Three different atoms in a one-dimensional trap

Atoms A, B and C of masses 2, 4 and 1 move on a continuous line, each in a harmonic trap with ħ = ω = 1. Pairs repel by gδ(x − x′), with g(AB) = 5, g(AC) = 2 and g(BC) = 2. E is the second level of even parity of the internal motion, without the centre of mass's ½.

Bounds are rounded outwards (lower ones down, upper ones up). Gaps come from the printed numbers.

In mass-scaled coordinates this is a plane oscillator, where a pair of reduced mass μ makes a δ line of strength γ = g√μ: 5√(4/3) = 5.7735 for AB, 2√(2/3) = 1.6330 for AC and 2√(4/5) = 1.7889 for BC. Each ordering fills a wedge of angle φ, with cos²φ = (4/3) × (2/3)/2² = 2/9 (61.874°) for BAC, cos²φ = (4/3) × (4/5)/4² = 1/15 (75.037°) for ABC and cos²φ = (2/3) × (4/5)/1² = 8/15 (43.089°) for ACB. Free levels are 1, 3, 3, 3, 5, 5, 5, 5, …, and hard cores on all three pairs give 1 + 180°/61.874° in BAC, so 3 ≤ E ≤ 3.910.

In the free states with (2, 0), (1, 1) and (0, 2) quanta along and across AB, √π V = 5.7735 × [[1, 0, 0], [0, 0, 0], [0, 0, 1/2]] + 1.6330 × [[19/54, −0.0980, 7/27], [−0.0980, 14/27, 0.3920], [7/27, 0.3920, 17/27]] + 1.7889 × [[11/25, 0.1411, 7/75], [0.1411, 14/75, −0.3175], [7/75, −0.3175, 131/150]] ≈ [[7.135, 0.092, 0.590], [0.092, 1.181, 0.072], [0.590, 0.072, 5.477]], with eigenvalues 1.179, 5.289 and 7.325, so first order estimates 3 + 1.179/√π = 3.665.

Weinstein weakens each line by letting it act on only n Hermite modes. With G their free resolvent, each negative eigenvalue of 1/γ + G(ε) is a level lifted above ε. Take ε = 3.14 and the mode exp(−x²/2), which leaves 2.64 for the motion across. On one line G = Γ(−1.07)/2Γ(−0.57) = −1.9308. Between lines √π G = Σⱼ C(2j, j) 4⁻ʲ cos²ʲφ/(2j + 1 − ε):
AB and AC: −1/2.14 − (1/9)/0.14 + (1/54)/1.86 + (5/1458)/3.86 + 0.000667/5.86 + …, so the whole series gives G = −0.7052
AB and BC: −1/2.14 − (1/30)/0.14 + (1/600)/1.86 + (1/10800)/3.86 + 5.40×10⁻⁶/5.86 + …, so G = −0.3975
AC and BC: −1/2.14 − (4/15)/0.14 + (8/75)/1.86 + (32/675)/3.86 + (224/10125)/5.86 + …, so G = −1.2956.
On AB, AC and BC, 1/γ + G = [[0.1732 − 1.9308, −0.7052, −0.3975], [−0.7052, 0.6124 − 1.9308, −1.2956], [−0.3975, −1.2956, 0.5590 − 1.9308]], with eigenvalues −3.10, −1.33 and −0.016. Of four free levels under 3.14, one can stay, so E ≥ 3.14. At 3.19, [[−1.217, −0.581, −0.356], [−0.581, −0.778, −1.006], [−0.356, −1.006, −0.831]] lifts two of four, too few.

Rayleigh–Ritz with polynomials in each wedge's polar coordinates gives upper bounds. Gaps are relative to the shift from 3, about 0.382.
n | trial functions | lower | upper | gap | time
1 | hard cores | 3.14 | 3.91 | 202% | 70 ms
2 | 19 | 3.380 | 3.400 | 5.2% | 70 ms
4 | 61 | 3.38197 | 3.38221 | 0.063% | 90 ms
8 | 127 | 3.382139 | 3.382194 | 0.014% | 0.13 s
16 | 271 | 3.382177 | 3.382194 | 0.0045% | 0.25 s
32 | 433 | 3.3821880 | 3.3821930 | 0.0013% | 0.63 s
So 3.3821880 ≤ E ≤ 3.3821930. Eight modes give 3.343 without AB (whose trial ⟨V⟩ is 0.011), 3.127 without AC (whose trial ⟨V⟩ is 0.226) and 3.367 without BC (whose trial ⟨V⟩ is 0.007).

The same methods enclose the other low levels of this symmetry.
level | free | bounds (lower at n = 8) | all cores hard
lowest | 1 | [2.7871, 2.7886] | 1 + 180°/75.037° ≈ 3.399 in ABC
third | 3 | [4.154070, 4.154165] | 1 + 180°/43.089° ≈ 5.177 in ACB
fourth | 3 | [4.6663, 4.6710] | 3 + 180°/75.037° ≈ 5.399 in ABC
fifth | 5 | [5.331293, 5.331394] | 1 + 360°/75.037° ≈ 5.798 in ABC
sixth | 5 | [5.439853, 5.439876] | 3 + 180°/61.874° ≈ 5.909 in BAC

Scaling all couplings:
g(AB), g(AC), g(BC) | lower at n = 16 | upper
0.5, 0.2, 0.2 | 3.0614585 | 3.0614586
2.5, 1, 1 | 3.2378734 | 3.2378765
10, 4, 4 | 3.568360 | 3.568389
50, 20, 20 | 3.8364004 | 3.8364036